Twelve impenetrable particles of unequal masses

Point particles of masses 2, 2, 3, 4, 3, 4, 4, 3, 6, 4, 3 and 3 keep that order in a hard box of length 1. H = −Σ(1/mᵢ)∂ᵢ², and ψ vanishes at every contact, so this is a billiard in a 12-simplex. Bound its ground energy E, in units of π².

Bounds are rounded outwards (lower ones down, upper ones up). Percentages come from the printed bounds.

Equal masses m are free fermions with E = 650/m, and adding mass lowers E, so 325/3 ≤ E ≤ 325.

Let s₀, …, s₁₂ be the gaps. Their product φ is positive, and its local energy Hφ/φ, whose minimum is a lower bound (Barta), is 1/(s₀s₁) + 1/(s₁s₂) + 2/(3s₂s₃) + 1/(2s₃s₄) + 2/(3s₄s₅) + 1/(2s₅s₆) + 1/(2s₆s₇) + 2/(3s₇s₈) + 1/(3s₈s₉) + 1/(2s₉s₁₀) + 2/(3s₁₀s₁₁) + 2/(3s₁₁s₁₂). Apply AM–GM with the weights (8, 6, 5, 4, 6, 5, 5, 6, 4, 5, 5, 7)/66. The resulting monomial is least at s = (8, 14, 11, 9, 10, 11, 10, 11, 10, 9, 10, 12, 7)/132, so π²E ≥ 8×66³/(7⁷·8⁸·9¹⁸·10⁴⁰·11³³·12¹⁸·14¹⁴·15¹⁰·16¹²·18¹²·20¹⁵·21⁷·24⁴)^(1/66), or E ≥ 125.5.

Dropping the kinetic energy of every (k + 1)-th particle turns it into a wall that may stand anywhere. A block between walls costs e/length², and by Hölder the blocks together cost at least (Σ∛e)³. Unequal blocks are triangles and tetrahedra, certified by finite elements. Their e and all cube roots are rounded down.

k | frozen particles | blocks' masses and e | cost
1 | 1, 3, 5, 7, 9, 11 | (2) 1/2; (4) 1/4; (4) 1/4; (3) 1/3; (4) 1/4; (3) 1/3 | (0.793 + 0.629 + 0.629 + 0.693 + 0.629 + 0.693)³ ≥ 67.22
1 | 2, 4, 6, 8, 10, 12 | (2) 1/2; (3) 1/3; (3) 1/3; (4) 1/4; (6) 1/6; (3) 1/3 | (0.793 + 0.693 + 0.693 + 0.629 + 0.550 + 0.693)³ ≥ 66.47
2 | 1, 4, 7, 10 | (2, 3) 2.062; (3, 4) 1.450; (3, 6) 1.214; (3, 3) 5/3 | (1.272 + 1.131 + 1.066 + 1.185)³ ≥ 100.8
2 | 2, 5, 8, 11 | (2) 1/2; (3, 4) 1.450; (4, 4) 5/4; (6, 4) 1.031; (3) 1/3 | (0.793 + 1.131 + 1.077 + 1.010 + 0.693)³ ≥ 104.0
2 | 3, 6, 9, 12 | (2, 2) 5/2; (4, 3) 1.450; (4, 3) 1.450; (4, 3) 1.450 | (1.357 + 1.131 + 1.131 + 1.131)³ ≥ 107.1
3 | 1, 5, 9 | (2, 3, 4) 4.953; (4, 4, 3) 3.888; (4, 3, 3) 4.237 | (1.704 + 1.572 + 1.618)³ ≥ 117.2
3 | 2, 6, 10 | (2) 1/2; (3, 4, 3) 4.304; (4, 3, 6) 3.381; (3, 3) 5/3 | (0.793 + 1.626 + 1.500 + 1.185)³ ≥ 132.9
3 | 3, 7, 11 | (2, 2) 5/2; (4, 3, 4) 3.835; (3, 6, 4) 3.506; (3) 1/3 | (1.357 + 1.565 + 1.519 + 0.693)³ ≥ 135.3
3 | 4, 8, 12 | (2, 2, 3) 6.125; (3, 4, 4) 3.888; (6, 4, 3) 3.419 | (1.829 + 1.572 + 1.506)³ ≥ 118.1

Each particle moves in k of its k + 1 rows, so E ≥ 67.22 + 66.47 ≥ 133.6, E ≥ (100.8 + 104.0 + 107.1)/2 ≥ 155.9 and E ≥ (117.2 + 132.9 + 135.3 + 118.1)/3 ≥ 167.8. From above, try Πsᵃ, with a power a for each gap.

gap | adjacent Σ1/m | a | Σ(1/m)/(2a − 1) | mean s
s₀ | 1/2 | 3/2 | 1/4 | 4/52 = 0.077
s₁ | 1/2 + 1/2 = 1 | 7/4 | 2/5 | 4.5/52 = 0.087
s₂ | 1/2 + 1/3 = 5/6 | 7/4 | 1/3 | 4.5/52 = 0.087
s₃ | 1/3 + 1/4 = 7/12 | 3/2 | 7/24 | 4/52 = 0.077
s₄ | 1/4 + 1/3 = 7/12 | 3/2 | 7/24 | 4/52 = 0.077
s₅ | 1/3 + 1/4 = 7/12 | 3/2 | 7/24 | 4/52 = 0.077
s₆ | 1/4 + 1/4 = 1/2 | 3/2 | 1/4 | 4/52 = 0.077
s₇ | 1/4 + 1/3 = 7/12 | 3/2 | 7/24 | 4/52 = 0.077
s₈ | 1/3 + 1/6 = 1/2 | 3/2 | 1/4 | 4/52 = 0.077
s₉ | 1/6 + 1/4 = 5/12 | 5/4 | 5/18 | 3.5/52 = 0.067
s₁₀ | 1/4 + 1/3 = 7/12 | 3/2 | 7/24 | 4/52 = 0.077
s₁₁ | 1/3 + 1/3 = 2/3 | 3/2 | 1/3 | 4/52 = 0.077
s₁₂ | 1/3 | 5/4 | 2/9 | 3.5/52 = 0.067

With Σ(2a + 1) = 52 and the fourth column's sum, Dirichlet's integral gives π²E ≤ 51×50×(151/40)/4. A polynomial factor improves on it:

degree | terms | E ≤ | excess over 167.8 | time
0 | 1 | 243.9 | 45% | 10 ms
1 | 13 | 242.8 | 45% | 10 ms
2 | 91 | 225.2 | 34% | 30 ms
3 | 455 | 221.2 | 32% | 0.5 s

So 167.8 ≤ E ≤ 221.2, where the lower bound is that of k = 3. The last trial state has the mean gaps (0.073, 0.092, 0.088, 0.078, 0.077, 0.077, 0.074, 0.077, 0.074, 0.069, 0.077, 0.080, 0.064).